Weighted Anderson clusters for the spin-½ Heisenberg Lieb ladder

Each cell n ∈ ℤ has spins aₙ, bₙ, cₙ, dₙ and fₙ of length ½ (ħ = 1), and

H = Σₙ [aₙ·dₙ + dₙ·aₙ₊₁ + cₙ·fₙ + fₙ·cₙ₊₁ + aₙ·bₙ + bₙ·cₙ].

Bound the ground-state energy per cell, e, by sharing each coupling among its copies in a finite cluster, equally and then optimally.

Gaps and percentage ranges come from the printed, rounded bounds, and the ranges are rounded outwards (lower ends down, upper ends up).

If the translates of K add up to H, then e is at least K's lowest level. All bounds are verified and rounded outwards. On the consecutive sites d₁, f₁, a₂, b₂, c₂, d₂, f₂ (written d₁…f₂), equal shares give

K = a₂·d₂ + d₁·a₂ + c₂·f₂ + f₁·c₂ + a₂·b₂ + b₂·c₂.

The sectors of K begin at −2.273 for total spin ½ (14 multiplets), −2.4541 for 3/2 (14), −0.707 for 5/2 (6) and 1.5 for 7/2 (1). The lowest is a root of 16λ⁴ + 32λ³ − 32λ² − 36λ − 3. So e ≥ −2.455.

On c₁…f₂, equal shares give

K = a₂·d₂ + d₁·a₂ + (1/2) (c₁·f₁ + c₂·f₂) + f₁·c₂ + a₂·b₂ + b₂·c₂.

The sectors of K begin at −2.384 for total spin 0 (14 multiplets), −2.506 for 1 (28), −2.206 for 2 (20), −0.635 for 3 (7) and 1.5 for 4 (1). So e ≥ −2.506.

The lowest multiplet has ⟨c₁·f₁⟩ = −0.58 and ⟨c₂·f₂⟩ = −0.31. To first order, moving part of a positive coupling to a copy with a higher mean raises the level. Optimizing and rounding gives

K = a₂·d₂ + d₁·a₂ + 0.1 c₁·f₁ + 0.9 c₂·f₂ + f₁·c₂ + a₂·b₂ + b₂·c₂.

The sectors of K begin at −2.256 for total spin 0, −2.450 for 1, −2.392 for 2, −0.684 for 3 and 1.5 for 4. So e ≥ −2.450.

Matrix-product states of bond dimension χ give e ≤ −1.932 (χ = 2), −2.302 (χ = 4), −2.323 (χ = 8) and −2.328 (χ = 16 to 48). For 12 of the 32 clusters tried, picked by their results, the table has the lower bound with equal shares, that level's total spin, and the bound with optimized shares. A gap is the distance to −2.328 as a fraction of |e| ≈ 2.328.

cluster | spins | states | equal shares | total spin | gap | optimized | gap | time
d₁…f₂ | 7 | 128 | −2.455 | 3/2 | 5.5% | −2.455 | 5.5% | 0.02 s
a₁…c₂ | 8 | 256 | −2.769 | 0 | 19% | −2.769 | 19% | 0.01 s
b₁…d₂ | 8 | 256 | −2.610 | 1 | 12% | −2.597 | 12% | 0.04 s
c₁…f₂ | 8 | 256 | −2.506 | 1 | 7.6% | −2.450 | 5.2% | 0.03 s
d₁…a₃ | 8 | 256 | −2.506 | 1 | 7.6% | −2.450 | 5.2% | 0.04 s
f₁…b₃ | 8 | 256 | −2.610 | 1 | 12% | −2.597 | 12% | 0.04 s
b₁…f₂ | 9 | 512 | −2.552 | 3/2 | 9.6% | −2.446 | 5.1% | 0.07 s
a₁…f₂ | 10 | 1024 | −2.536 | 1 | 8.9% | −2.438 | 4.7% | 0.06 s
d₁…d₃ | 11 | 2048 | −2.478 | 3/2 | 6.4% | −2.414 | 3.7% | 0.2 s
d₁…f₃ | 12 | 4096 | −2.401 | 2 | 3.1% | −2.380 | 2.2% | 0.2 s
c₁…f₃ | 13 | 8192 | −2.443 | 3/2 | 4.9% | −2.378 | 2.1% | 0.4 s
b₁…f₃ | 14 | 16384 | −2.460 | 2 | 5.7% | −2.377 | 2.1% | 1 s

So −2.377 ≤ e ≤ −2.328. The lower bound comes from the row b₁…f₃, whose shares are listed below. The cluster a₁…c₂, which cuts d₀·a₁, f₀·c₁ on the left and a₂·d₂, c₂·f₂ on the right, leaves an optimized gap of 0.441, which is 3.6 times the 0.122 of c₁…f₂, which cuts a₁·d₁, f₀·c₁, b₁·c₁ on the left and d₂·a₃, f₂·c₃ on the right.

On b₁…f₃, the rounded shares below, listed from left to right, prove e ≥ −2.377. At the optimum, some state of the lowest level gives all copies of a term one mean. The means are uncertified.

term | copies' means at equal shares | new shares | common mean at the optimum | trial state
aₙ·dₙ | −0.36, −0.46 | 0.6, 0.4 | −0.407 | −0.387
dₙ·aₙ₊₁ | −0.47, −0.36 | 0.42, 0.58 | −0.408 | −0.387
cₙ·fₙ | −0.27, −0.27, −0.39 | 0.06, 0.58, 0.36 | −0.396 | −0.387
fₙ·cₙ₊₁ | −0.54, −0.50 | 0.46, 0.54 | −0.411 | −0.387
aₙ·bₙ | −0.39, −0.39 | 0.52, 0.48 | −0.374 | −0.391
bₙ·cₙ | −0.66, −0.30, −0.29 | 0.02, 0.52, 0.46 | −0.380 | −0.391

The classical energy is −1.5, so fluctuations deepen it by 55.2 to 58.5%. Linear spin-wave theory gives −2.2829, above [−2.377, −2.328].

With coupling J on bₙ·cₙ, the cluster c₁…f₂ has these rounded best shares. The upper bounds use χ ≤ 16.

J | equal-share bound | shares of cₙ·fₙ | e ≥ | e ≤
0.25 | −2.266 | 0.25, 0.75 | −2.264 | −2.112
0.5 | −2.316 | 0.25, 0.75 | −2.304 | −2.165
1.5 | −2.776 | 0, 1 | −2.660 | −2.551
2 | −3.088 | 0, 1 | −2.919 | −2.816